Gap of a frustration-free condensate with 3 modes

N bosons with annihilators a, b, c have the Hamiltonian H/N, where H = 2B₁†B₁ + 3B₂†B₂ and
B₁ = a² − bc
B₂ = ac − b²
Bound the least nonzero level Δ as N → ∞.

All bounds are rounded outwards (lower ones down, upper ones up). The percentage width comes from the printed bounds.

H is a sum of positive terms hᵢⱼ, one for each pair of particles. On monomials in the creation operators it acts by differentiation, and is an integer matrix. Two particles: H = [[4,−2], [−4,2]] on a²,bc; H = [[3,−6], [−3,6]] on ac,b²; and H = 0 on any other pair. So a pair term has norm 9.

Upper bounds. A condensate φ on which every B vanishes has zero energy. Move one boson to an eigenvector of the weighted sum of ∇B∇Bᵀ/|φ|². That state is an eigenstate of H/N up to an error of order 1/√N, so each nonzero eigenvalue x is at least Δ. For example, by amplitudes a:b:c,
0:0:1 has [[3,0,0], [0,2,0], [0,0,0]], x(x − 2)(x − 3) = 0, so Δ ≤ 2.
1:1:1 has [[11,−10,−1], [−10,14,−4], [−1,−4,5]]/3, x(x² − 10x + 18) = 0, so Δ ≤ 5 − √7 ≤ 2.355.

Lower bounds. H² sums products of pair terms that coincide (≥ 0), share one particle (T) or are disjoint (R ≥ 0). If T + tR ≥ κH for n particles and some fixed t, averaging over the n-subsets of N particles gives T + tR(n − 3)/(N − 3) ≥ κH(N − 2)/(n − 2). For large N the left side is at most H², so Δ ≥ κ/(n − 2). For n = 3, κ is the least generalized eigenvalue away from the zero mode. On the classes of connected states on which H acts, leaving out repeated spectra:
a³,abc,b³: H = [[12,−2,0], [−12,5,−18], [0,−3,18]], T = [[96,−22,36], [−132,64,−252], [36,−42,216]], κ² − 20κ + 90 = 0, κ = 10 − √10
a²b,ac²,b²c: H = [[4,0,−4], [0,6,−6], [−4,−6,10]], T = [[8,24,−32], [24,18,−42], [−32,−42,74]], κ² − 5κ − 18 = 0, κ = (5 − √97)/2
That proves nothing.
For n = 4, t = 1, κ is the least generalized eigenvalue away from the zero mode. On the classes of connected states on which H acts:
a⁴,a²bc,ab³,ac³,b²c²: H = [[24,−2,0,0,0], [−24,12,−18,0,−8], [0,−6,18,0,0], [0,0,0,9,−6], [0,−4,0,−9,14]], T + R = [[480,−60,36,0,16], [−720,242,−378,72,−160], [144,−126,270,0,48], [0,24,0,54,−84], [96,−80,72,−126,180]], κ⁴ − 47κ³ + 664κ² − 2340κ − 6480 = 0, κ = −1.768
a³b,a²c²,ab²c,b⁴,bc³: H = [[12,0,−4,0,0], [0,16,−6,0,−6], [−12,−12,13,−36,0], [0,0,−3,36,0], [0,−4,0,0,6]], T + R = [[120,48,−76,144,0], [72,220,−120,216,−96], [−228,−240,292,−1440,72], [36,36,−120,1080,0], [0,−64,24,0,24]], κ⁴ − 53κ³ + 754κ² − 2340κ − 6480 = 0, κ = −1.710
a³c,a²b²,abc²,b³c: H = [[21,−6,−4,0], [−9,10,0,−6], [−12,0,10,−18], [0,−4,−6,24]], T + R = [[390,−132,−100,108], [−198,100,72,−168], [−300,144,178,−450], [108,−112,−150,510]], 5κ³ − 211κ² + 2330κ − 4392 = 0, κ = 2.362
That proves nothing.

Lower bounds on Δ as n grows. Knabe's version uses only the n-particle gap ε and the pair term's norm, and the other columns are κ/(n − 2):
n | largest matrix | gap ε of H ≥ | Knabe (ε − 9)/(n − 2) | t = 0 | t = 1 | t = 100 | seconds
3 | 3 | 4.708 | none | fails (≈ −2.4) | fails (≈ −2.4) | fails (≈ −2.4) | 0.01
4 | 5 | 5.308 | none | fails (≈ −1.4) | fails (≈ −0.88) | 0.452 | 0.01
5 | 7 | 6.314 | none | fails (≈ −0.88) | fails (≈ −0.22) | 1.18 | 0.01
7 | 12 | 9.104 | 0.0208 | fails (≈ −0.31) | 0.444 | 1.78 | 0.03
10 | 22 | 14.69 | 0.711 | 0.0486 | 0.990 | 1.975 | 0.03
15 | 45 | 25.42 | 1.26 | 0.284 | 1.46 | 1.9928 | 0.05
25 | 117 | 45.79 | 1.59 | 0.436 | 1.72 | 1.9962 | 0.2

So 1.9962 ≤ Δ ≤ 2, a width of 0.19% of the upper bound. A worst state (uncertified) at n = 25, t = 100 has mean composition ≈0:4:96%, against 0:0:100% for the best condensate above.